A sum of squares for a compass model on an infinite zigzag ladder

Each site has a spin ½ with Pauli matrices X, Y, Z, and a string is a product of these. H is the sum of h over all shifts of the site numbers by multiples of 2. Enclose the ground-state energy per cell, e₀, for
  (a) h = −3Z₁Z₂ − 3X₁X₃ − 3Y₂Y₃ + X₂X₄
  (b) h = 2X₁X₂ + Z₁Z₃ + 2Y₂Y₃ + 3Z₂Z₄

Bounds are rounded outwards (lower ones down, upper ones up). Unless stated otherwise, percentages come from the rounded numbers as printed.

(a) Giving each term its own lowest eigenvalue, e₀ ≥ −10. The aim is to write the energy as a constant plus squares A†A, whose means cannot be negative. H is unchanged by shifts. Average the ground state over them, and write ≃ between operators that then have equal means. In A†A, two strings with real coefficients leave a cross term only if they commute, and a relative factor i reverses that. Take
  A₁ = 4X₃X₅ + 3X₄X₆ − iY₂Z₃X₅
    A₁†A₁ = 26 + 24X₃X₄X₅X₆ − 8Y₂Y₃ ≃ 26 + 24X₁X₂X₃X₄ − 8Y₂Y₃
  A₂ = 4Y₂Y₃ − 2Y₄Y₅ + X₄X₆ − Z₅Z₆ + 3iX₁Y₂Z₃ − 2iZ₁X₂Y₃
    A₂†A₂ = 35 − 16Y₂Y₃Y₄Y₅ + 8Y₂Y₃X₄X₆ − 8Y₂Y₃Z₅Z₆ − 24X₁X₃ − 16Z₁Z₂
  A₃ = 2 − 4Z₃Z₄ + 2Z₅Z₆ − 2iY₂X₃Z₄ + 2iX₁Y₃Z₄ − iX₂Z₃Y₄
    A₃†A₃ = 33 − 16Z₃Z₄ + 8Z₅Z₆ − 16Z₃Z₄Z₅Z₆ − 16Y₂Y₃ − 16X₁X₃ + 8X₂X₄ − 4X₁X₂X₃X₄ ≃ 33 − 8Z₁Z₂ − 16Z₁Z₂Z₃Z₄ − 16Y₂Y₃ − 16X₁X₃ + 8X₂X₄ − 4X₁X₂X₃X₄
  A₄ = 10 − 2Y₂Y₃ − 4Z₃Z₄ − 5X₃X₅ − 4Y₄Y₅ + 2X₄X₆ − 2Z₅Z₆
    A₄² = 169 − 40Y₂Y₃ − 80Z₃Z₄ − 100X₃X₅ − 80Y₄Y₅ + 40X₄X₆ − 40Z₅Z₆ + 16Y₂Y₃Y₄Y₅ − 8Y₂Y₃X₄X₆ + 8Y₂Y₃Z₅Z₆ + 16Z₃Z₄Z₅Z₆ − 20X₃X₄X₅X₆ ≃ 169 − 120Y₂Y₃ − 120Z₁Z₂ − 100X₁X₃ + 40X₂X₄ + 16Y₂Y₃Y₄Y₅ − 8Y₂Y₃X₄X₆ + 8Y₂Y₃Z₅Z₆ + 16Z₁Z₂Z₃Z₄ − 20X₁X₂X₃X₄
Let W = A₁†A₁ + A₂†A₂ + A₃†A₃ + A₄², and compare it with the energy term by term:
operator | coefficient in W | in 48h
Z₁Z₂ | −16 − 8 − 120 = −144 | −144
X₁X₃ | −24 − 16 − 100 = −140 | −144
Y₂Y₃ | −8 − 16 − 120 = −144 | −144
X₂X₄ | 8 + 40 = 48 | 48
X₁X₂X₃X₄ | 24 − 4 − 20 = 0 | 0
Y₂Y₃Y₄Y₅ | −16 + 16 = 0 | 0
Y₂Y₃X₄X₆ | 8 − 8 = 0 | 0
Y₂Y₃Z₅Z₆ | −8 + 8 = 0 | 0
Z₁Z₂Z₃Z₄ | −16 + 16 = 0 | 0
1 | 26 + 35 + 33 + 169 = 263 | 0
So 48h ≃ W − 263 − 4X₁X₃. As ⟨W⟩ ≥ 0 and no string's mean exceeds 1 in size, e₀ ≥ (−263 − 4)/48 = −89/16 = −5.5625.

For an upper bound, start from the uniform mixture with X₁X₃ = X₃X₅ = 1, X₂X₄ = X₄X₆ = −1, repeated every four sites. With c = cos θ and s = sin θ, U = exp(iθG/2) has U†PU = cP + i·sPG if P anticommutes with G. Apply U, with all its repeats, in turn for
  G = Z₄Y₅X₆, c₁ = 12/13, s₁ = 5/13
  G = Y₁Z₂X₃, c₂ = 12/13, s₂ = 5/13
  G = Y₃Z₄X₅, c₃ = 24/25, s₃ = 7/25
Only products of the fixed strings have nonzero means in the starting state, so ⟨Z₁Z₂⟩ = c₁s₂c₃ = 288/845, ⟨X₁X₃⟩ = ⟨X₃X₅⟩ = c₁c₂c₃ = 3456/4225, ⟨Y₂Y₃⟩ = 0, ⟨X₂X₄⟩ = ⟨X₄X₆⟩ = −c₁c₂c₃ = −3456/4225, ⟨Z₃Z₄⟩ = c₁c₂s₃ = 1008/4225, ⟨Y₄Y₅⟩ = s₁ = 5/13. The terms of h and of its shift by 2 give e₀ ≤ [−3·(288/845) − 3·(3456/4225) − 3456/4225 − 3·(1008/4225) − 3·(3456/4225) − 3·(5/13) − 3456/4225]/2 ≤ −4.7179.

Hence −5.5625 ≤ e₀ ≤ −4.7179, a gap of 18% of the trial energy's depth below the spectrum's mean (at 0). A ring of 12 sites gives −5.114 (uncertified). Of the unrounded lower bound's slack in that ring, in shares rounded to add up, the squares in turn hold 13%, 24%, 32%, 26%, and the leftover terms 5%, in one of the ring's degenerate ground states.

(b) Term by term, e₀ ≥ −8. Average as before. Take
  A₁ = 3 − X₁X₂ + 8X₃X₄ − 7iY₃X₄Z₅ + 3iX₃Z₄Y₅
    A₁†A₁ = 132 − 6X₁X₂ + 48X₃X₄ − 16X₁X₂X₃X₄ + 112Z₃Z₅ + 48Y₄Y₅ ≃ 132 + 42X₁X₂ − 16X₁X₂X₃X₄ + 112Z₁Z₃ + 48Y₂Y₃
  A₂ = 3 + 6Y₄Y₅ + 2iZ₂X₄Y₅ − 2iX₃Z₄Y₅ + 3iX₄Y₅Z₆ − 2Z₂Z₆
    A₂†A₂ = 66 + 36Y₄Y₅ + 24Z₂Z₄ + 24X₃X₄ + 36Z₄Z₆ − 24Z₂Y₄Y₅Z₆ ≃ 66 + 36Y₂Y₃ + 60Z₂Z₄ + 24X₁X₂ − 24Z₂Y₄Y₅Z₆
  A₃ = 10 + 2X₁X₂ + 4Y₂Y₃ + 8Z₂Z₄ + 3X₃X₄ − 2iX₄Y₅Z₆
    A₃†A₃ = 197 + 40X₁X₂ + 80Y₂Y₃ + 160Z₂Z₄ + 60X₃X₄ + 12X₁X₂X₃X₄ + 32Z₂Y₄Y₅Z₆ ≃ 197 + 100X₁X₂ + 80Y₂Y₃ + 160Z₂Z₄ + 12X₁X₂X₃X₄ + 32Z₂Y₄Y₅Z₆
Let W = 2A₁†A₁ + 4A₂†A₂ + 3A₃†A₃:
operator | in W | in 240h
X₁X₂ | 2·42 + 4·24 + 3·100 = 480 | 480
Z₁Z₃ | 2·112 = 224 | 240
Y₂Y₃ | 2·48 + 4·36 + 3·80 = 480 | 480
Z₂Z₄ | 4·60 + 3·160 = 720 | 720
X₁X₂X₃X₄ | 2·(−16) + 3·12 = 4 | 0
Z₂Y₄Y₅Z₆ | 4·(−24) + 3·32 = 0 | 0
1 | 2·132 + 4·66 + 3·197 = 1119 | 0
So 240h ≃ W − 1119 + 16Z₁Z₃ − 4X₁X₂X₃X₄. Thus e₀ ≥ (−1119 − 16 − 4)/240 = −1139/240 ≥ −4.7459.

For an upper bound, start from the uniform mixture with Z₁Z₃ = Z₂Z₄ = Z₃Z₅ = Z₄Z₆ = −1, repeated every four sites. Apply U, with all its repeats, in turn for
  G = Z₄X₅Y₆, c₁ = 24/25, s₁ = −7/25
  G = X₄Y₅Z₆, c₂ = 24/25, s₂ = 7/25
  G = Z₄X₆Y₇, c₃ = 40/41, s₃ = 9/41
Then ⟨X₁X₂⟩ = s₁ = −7/25, ⟨Z₁Z₃⟩ = ⟨Z₂Z₄⟩ = ⟨Z₃Z₅⟩ = ⟨Z₄Z₆⟩ = −c₁c₂c₃ = −4608/5125, ⟨Y₂Y₃⟩ = −c₁c₂s₃ = −5184/25625, ⟨X₃X₄⟩ = 0, ⟨Y₄Y₅⟩ = −c₁s₂c₃ = −1344/5125. The terms of h and of its shift by 2 give e₀ ≤ [2·(−7/25) − 4608/5125 + 2·(−5184/25625) + 3·(−4608/5125) − 4608/5125 + 2·(−1344/5125) + 3·(−4608/5125)]/2 ≤ −4.3410.

Hence −4.7459 ≤ e₀ ≤ −4.3410, a gap of 9.3% of the trial energy's depth below the spectrum's mean (at 0). A ring of 12 sites gives −4.502. The squares hold 34%, 23%, 34%, and the leftover terms 9%.